Nine impenetrable particles of unequal masses

Point particles of masses 1, 4, 4, 4, 3, 4, 6, 6 and 4 keep that order in a hard box of length 1. H = −Σ(1/mᵢ)∂ᵢ², and ψ vanishes at every contact, so this is a billiard in a 9-simplex. Bound its ground energy E, in units of π².

Bounds are rounded outwards (lower ones down, upper ones up). Percentages come from the printed bounds.

Equal masses m are free fermions with E = 285/m, and adding mass lowers E, so 95/2 ≤ E ≤ 285.

Let s₀, …, s₉ be the gaps. Their product φ is positive, and its local energy Hφ/φ, whose minimum is a lower bound (Barta), is 2/(s₀s₁) + 1/(2s₁s₂) + 1/(2s₂s₃) + 1/(2s₃s₄) + 2/(3s₄s₅) + 1/(2s₅s₆) + 1/(3s₆s₇) + 1/(3s₇s₈) + 1/(2s₈s₉). Apply AM–GM with the weights (8, 3, 4, 3, 4, 3, 3, 3, 5)/36. The resulting monomial is least at s = (8, 11, 7, 7, 7, 7, 6, 6, 8, 5)/72, so π²E ≥ 8×36³/(5⁵·6¹²·7²⁸·8²⁴·11¹¹·12¹³·16⁴·18⁶·20⁵)^(1/36), or E ≥ 53.73.

Dropping the kinetic energy of every (k + 1)-th particle turns it into a wall that may stand anywhere. A block between walls costs e/length², and by Hölder the blocks together cost at least (Σ∛e)³. Unequal blocks are triangles and tetrahedra, certified by finite elements. Their e and all cube roots are rounded down.

k | frozen particles | blocks' masses and e | cost
1 | 1, 3, 5, 7, 9 | (4) 1/4; (4) 1/4; (4) 1/4; (6) 1/6 | (0.629 + 0.629 + 0.629 + 0.550)³ ≥ 14.47
1 | 2, 4, 6, 8 | (1) 1; (4) 1/4; (3) 1/3; (6) 1/6; (4) 1/4 | (1 + 0.629 + 0.693 + 0.550 + 0.629)³ ≥ 42.91
2 | 1, 4, 7 | (4, 4) 5/4; (3, 4) 1.450; (6, 4) 1.031 | (1.077 + 1.131 + 1.010)³ ≥ 33.32
2 | 2, 5, 8 | (1) 1; (4, 4) 5/4; (4, 6) 1.031; (4) 1/4 | (1 + 1.077 + 1.010 + 0.629)³ ≥ 51.31
2 | 3, 6, 9 | (1, 4) 2.812; (4, 3) 1.450; (6, 6) 5/6 | (1.411 + 1.131 + 0.941)³ ≥ 42.25
3 | 1, 5, 9 | (4, 4, 4) 7/2; (4, 6, 6) 2.713 | (1.518 + 1.394)³ ≥ 24.69
3 | 2, 6 | (1) 1; (4, 4, 3) 3.888; (6, 6, 4) 2.713 | (1 + 1.572 + 1.394)³ ≥ 62.38
3 | 3, 7 | (1, 4) 2.812; (4, 3, 4) 3.835; (6, 4) 1.031 | (1.411 + 1.565 + 1.010)³ ≥ 63.33
3 | 4, 8 | (1, 4, 4) 6.327; (3, 4, 6) 3.419; (4) 1/4 | (1.849 + 1.506 + 0.629)³ ≥ 63.23

Each particle moves in k of its k + 1 rows, so E ≥ 14.47 + 42.91 ≥ 57.38, E ≥ (33.32 + 51.31 + 42.25)/2 ≥ 63.44 and E ≥ (24.69 + 62.38 + 63.33 + 63.23)/3 ≥ 71.21. From above, try Πsᵃ, with a power a for each gap.

gap | adjacent Σ1/m | a | Σ(1/m)/(2a − 1) | mean s
s₀ | 1 | 7/4 | 2/5 | 4.5/39.5 = 0.114
s₁ | 1 + 1/4 = 5/4 | 2 | 5/12 | 5/39.5 = 0.127
s₂ | 1/4 + 1/4 = 1/2 | 3/2 | 1/4 | 4/39.5 = 0.101
s₃ | 1/4 + 1/4 = 1/2 | 3/2 | 1/4 | 4/39.5 = 0.101
s₄ | 1/4 + 1/3 = 7/12 | 3/2 | 7/24 | 4/39.5 = 0.101
s₅ | 1/3 + 1/4 = 7/12 | 3/2 | 7/24 | 4/39.5 = 0.101
s₆ | 1/4 + 1/6 = 5/12 | 5/4 | 5/18 | 3.5/39.5 = 0.089
s₇ | 1/6 + 1/6 = 1/3 | 5/4 | 2/9 | 3.5/39.5 = 0.089
s₈ | 1/6 + 1/4 = 5/12 | 5/4 | 5/18 | 3.5/39.5 = 0.089
s₉ | 1/4 | 5/4 | 1/6 | 3.5/39.5 = 0.089

With Σ(2a + 1) = 39.5 and the fourth column's sum, Dirichlet's integral gives π²E ≤ 38.5×37.5×(128/45)/4. A polynomial factor improves on it:

degree | terms | E ≤ | excess over 71.21 | time
0 | 1 | 104.1 | 46% | 5 ms
1 | 10 | 102.7 | 44% | 5 ms
2 | 55 | 94.38 | 33% | 9 ms
3 | 220 | 92.45 | 30% | 70 ms

So 71.21 ≤ E ≤ 92.45, where the lower bound is that of k = 3. The last trial state has the mean gaps (0.121, 0.132, 0.099, 0.099, 0.103, 0.103, 0.091, 0.085, 0.090, 0.077).